The saturation field of a Heisenberg magnet on an infinite decorated chain of three sites per cell

Site i has spin sᵢ and spin vector Sᵢ (ħ = 1). H is the sum of h over all shifts of the site numbers by multiples of 3. When −BΣᵢ Sᵢᶻ is added, the fully polarized state is a ground state exactly when B ≥ B*. Enclose B* for
  (a) h = S₁·S₃ + 3S₁·S₄ + 3S₂·S₃ + S₂·S₆, with all spins 5/2
  (b) h = S₁·S₃ + S₁·S₄ + S₂·S₃ + S₂·S₆, with all spins 1/2
  (c) h = 4S₁·S₃ + 2S₁·S₄ + 2S₂·S₃ + 3S₂·S₆, with all spins 1/2
  (d) h = S₁·S₃ + S₁·S₄ + S₂·S₃ + S₂·S₆, with all spins 1

Bounds are rounded outwards (lower ones down, upper ones up). Percentages come from the rounded numbers as printed.

(a) Put nᵢ = sᵢ − Sᵢᶻ ≥ 0 and let J be the couplings. Counted from the polarized state, the energy is Σ Jnᵢnⱼ + Σ (B − Σⱼ Jsⱼ)nᵢ plus the transverse exchange. With |A|² = A†A, that exchange is the cross part of W/2, where
  W = (1/4)|S₁⁺ + 4S₃⁺|² + 3|S₁⁺ + S₄⁺|² + 3|S₂⁺ + S₃⁺|² + |S₂⁺ + S₆⁺|² + translates.
The rest of W is Σ κᵢSᵢ⁻Sᵢ⁺, and Sᵢ⁻Sᵢ⁺ = nᵢ(2sᵢ + 1 − nᵢ) ≤ 2sᵢnᵢ. Both W and Σ Jnᵢnⱼ are nonnegative and can be dropped. So no number of flips lowers the energy once B ≥ Σⱼ Jsⱼ + κᵢsᵢ at every site:
site | Σⱼ Jsⱼ | κᵢ | field
1 | 35/2 | 1/4 + 3 + 3 = 25/4 | 265/8
2 | 10 | 3 + 1 = 4 | 20
3 | 25/2 | 4 + 3 + 1 = 8 | 65/2
So B* ≤ 265/8.

One magnon, made by Σ uᵢSᵢ⁻, lowers the energy if B < Σ Jsᵢsⱼ(uᵢ − uⱼ)²/Σ sᵢuᵢ². With u = (7, 0, −1), changing sign from cell to cell,
  B* ≥ [(25/4)·8² + (75/4)·14² + 25·1²]/[(5/2)·7² + (5/2)·1²] = 164/5 = 32.8.

Hence 32.8 ≤ B* ≤ 33.125, a gap of 0.99% of the lower bound.

(b) Now
  W = (1/26)|S₁⁺ + 2S₃⁺|² + (2/13)|2S₁⁺ + 3S₃⁺|² + |S₁⁺ + S₄⁺|² + (2/13)|2S₂⁺ + S₃⁺|² + (3/26)|3S₂⁺ + 2S₃⁺|² + (1/2)|2S₂⁺ + S₆⁺|² + translates.
It is enough that B reach these fields:
site | Σⱼ Jsⱼ | κᵢ | field
1 | 3/2 | 1/26 + 8/13 + 1 + 1 = 69/26 | 147/52
2 | 1 | 8/13 + 27/26 + 2 = 95/26 | 147/52
3 | 3/2 | 2/13 + 18/13 + 2/13 + 6/13 + 1/2 = 69/26 | 147/52
So B* ≤ 147/52.

With u = (2, 0, −1), changing sign from cell to cell,
  B* ≥ [(1/4)·3² + (1/4)·4² + (1/2)·1²]/[(1/2)·2² + (1/2)·1²] = 27/10 = 2.7.

Hence 2.7 ≤ B* ≤ 2.8270, a gap of 4.7% of the lower bound.

(c) Now
  W = (44/15)|S₁⁺ + S₃⁺|² + (4/45)|3S₁⁺ + 4S₃⁺|² + 2|S₁⁺ + S₄⁺|² + (19/30)|2S₂⁺ + S₃⁺|² + (11/45)|3S₂⁺ + S₃⁺|² + (3/2)|2S₂⁺ + S₆⁺|² + translates.
It is enough that B reach these fields:
site | Σⱼ Jsⱼ | κᵢ | field
1 | 4 | 44/15 + 4/5 + 2 + 2 = 116/15 | 118/15
2 | 5/2 | 38/15 + 11/5 + 6 = 161/15 | 118/15
3 | 9/2 | 44/15 + 64/45 + 19/30 + 11/45 + 3/2 = 101/15 | 118/15
So B* ≤ 118/15.

With u = (3, 0, −2), changing sign from cell to cell,
  B* ≥ [5² + (1/2)·6² + (5/4)·2²]/[(1/2)·3² + (1/2)·2²] = 96/13 ≥ 7.3846.

Hence 7.3846 ≤ B* ≤ 7.8667, a gap of 6.5% of the lower bound.

(d) Now
  W = (1/26)|S₁⁺ + 2S₃⁺|² + (2/13)|2S₁⁺ + 3S₃⁺|² + |S₁⁺ + S₄⁺|² + (2/13)|2S₂⁺ + S₃⁺|² + (3/26)|3S₂⁺ + 2S₃⁺|² + (1/2)|2S₂⁺ + S₆⁺|² + translates.
It is enough that B reach these fields:
site | Σⱼ Jsⱼ | κᵢ | field
1 | 3 | 1/26 + 8/13 + 1 + 1 = 69/26 | 147/26
2 | 2 | 8/13 + 27/26 + 2 = 95/26 | 147/26
3 | 3 | 2/13 + 18/13 + 2/13 + 6/13 + 1/2 = 69/26 | 147/26
So B* ≤ 147/26.

With u = (5, 0, −2), changing sign from cell to cell,
  B* ≥ [7² + 10² + 2·2²]/[5² + 2²] = 157/29 ≥ 5.4137.

Hence 5.4137 ≤ B* ≤ 5.6539, a gap of 4.4% of the lower bound.